A parabolic quantum dot with Dresselhaus coupling in a magnetic field

An electron in the continuum plane has H = ½π² + 2r² + (1/3)(σ_xπ_x − σ_yπ_y), with π = p + 1.5(−y, x) for a field B = 3, Pauli matrices σ and ħ = m = e = 1. Enclose E, the second level with J = L_z − σ_z/2 = 3/2.

Bounds, including intermediate ones, are rounded outwards (lower ones down, upper ones up). Relative gaps and percentages come from the printed numbers.

The Fock–Darwin frequencies are Ω = √(4 + 2.25) = 2.5 and Ω ± B/2 = 4 and 1. With n₊ and n₋ circular quanta, L_z = n₊ − n₋ and the energy is 2.5 + 4n₊ + n₋. The coupling raises n₊ while turning ↓ to ↑, with the squared element (1/3·4)²(n₊ + 1)/2.5 = (32/45)(n₊ + 1), and raises n₋ while turning ↑ to ↓, with (2/45)(n₋ + 1). The sector is a chain with energies aᵢ and bonds bᵢ from i to i + 1:
i | n₊, n₋, spin | aᵢ | bᵢ²
0 | 1, 0, ↓ | 6.5 | 64/45
1 | 2, 0, ↑ | 10.5 | 2/45
2 | 2, 1, ↓ | 11.5 | 32/15
3 | 3, 1, ↑ | 15.5 | 4/45
4 | 3, 2, ↓ | 16.5 | 128/45
5 | 4, 2, ↑ | 20.5 | 2/15
6 | 4, 3, ↓ | 21.5 | 32/9
7 | 5, 3, ↑ | 25.5 | 8/45

Cutting the chain gives upper bounds. For lower bounds, Cauchy–Schwarz trades each bond b of the tail for shifts −w and −b²/w of its two sites. If the tail then stays above ε, there are at most as many levels below ε as negative pivots dᵢ = aᵢ − ε − bᵢ²/dᵢ₊₁.

Keep 3 sites, with w alternating between 0.45 and 0.017 from b₂ on. Site 3 becomes 15.5 − 0.017 − (32/15)/0.45 ≥ 10.742, and site 4 becomes 16.5 − 0.45 − (4/45)/0.017 ≥ 10.821. Every two sites these rise by 3.4 and 2.4. At ε = 10.708:
  d₂ = 0.792 − 0.45 ≈ 0.342
  d₁ = −0.208 − (2/45)/0.342 ≈ −0.3379545
  d₀ = −4.208 + (64/45)/0.3379545 ≈ 0.00032
With one negative pivot, E ≥ 10.708. The plain cut at ε = 10.772 has
  d₂ = 0.728
  d₁ = −0.272 − (2/45)/0.728 ≈ −0.33305
  d₀ = −4.272 + (64/45)/0.33305 ≈ −0.0017
With two negative pivots, E ≤ 10.772.

Keep 6 sites, with w alternating between 0.013 and 0.25 from b₅ on. Site 6 becomes 21.5 − 0.25 − (2/15)/0.013 ≥ 10.993589743, and site 7 becomes 25.5 − 0.013 − (32/9)/0.25 ≥ 11.264777777. Every two sites these rise by 1.6 and 2.2. At ε = 10.708853359:
  d₅ = 9.791146641 − 0.013 ≈ 9.778147
  d₄ = 5.791146641 − (128/45)/9.778147 ≈ 5.5002485
  d₃ = 4.791146641 − (4/45)/5.5002485 ≈ 4.774985755
  d₂ = 0.791146641 − (32/15)/4.774985755 ≈ 0.3443739295
  d₁ = −0.208853359 − (2/45)/0.3443739295 ≈ −0.3379120381
  d₀ = −4.208853359 + (64/45)/0.3379120381 ≈ 0.000000017
With one negative pivot, E ≥ 10.708853359. The plain cut at ε = 10.708853387 has
  d₅ = 9.791146613
  d₄ = 5.791146613 − (128/45)/9.7911466 ≈ 5.50063473
  d₃ = 4.791146613 − (4/45)/5.50063473 ≈ 4.77498686176
  d₂ = 0.791146613 − (32/15)/4.77498686176 ≈ 0.344374005013
  d₁ = −0.208853387 − (2/45)/0.344374005013 ≈ −0.337912037762
  d₀ = −4.208853387 + (64/45)/0.337912037762 ≈ −0.0000000072
With two negative pivots, E ≤ 10.708853387.

In exact arithmetic, with gaps relative to the oscillator energy 2.5:
sites | first w | lower | upper | relative gap | seconds
2 | 0.14 | 10.69 | 10.83 | 0.056 | 0.03
3 | 0.45 | 10.708 | 10.772 | 0.026 | 0.04
4 | 0.017 | 10.70883 | 10.70924 | 1.6e-4 | 0.03
5 | 0.3 | 10.708852 | 10.708873 | 8.4e-6 | 0.04
6 | 0.013 | 10.708853359 | 10.708853387 | 1.1e-8 | 0.03

The eigenstate's weights on sites 0 to 5 are about 0.0539, 0.6710, 0.2515, 0.0235, 6.9e-5 and 2.1e-6 (uncertified). They give ⟨σ_z⟩ ≈ 0.389. Second-order perturbation theory from site 1 gives 10.5 + (64/45)/4 − (2/45)/1 ≈ 10.811, which is above the best upper bound by 4.1% of 2.5.

The lowest level at six values of J:
J | without the coupling | lower | upper
3/2 | 6.5 | 6.17081 | 6.17082
1/2 | 2.5 | 2.32914 | 2.32915
−1/2 | 2.5 | 2.45103 | 2.45104
−3/2 | 3.5 | 3.40673 | 3.40674
−5/2 | 4.5 | 4.36595 | 4.36596
−7/2 | 5.5 | 5.32798 | 5.32799
Of these, J = 1/2 is the lowest. Any other J has n₊ ≥ 2 or n₋ ≥ 4, so its quanta carry at least 4. Completing squares with a share 0.2 of that energy absorbs the coupling, and leaves at least 2.5 + 0.8·4 + min(−(8/45)/0.2, −(2/45)/0.2) ≥ 4.811, so J = 1/2 is the ground state.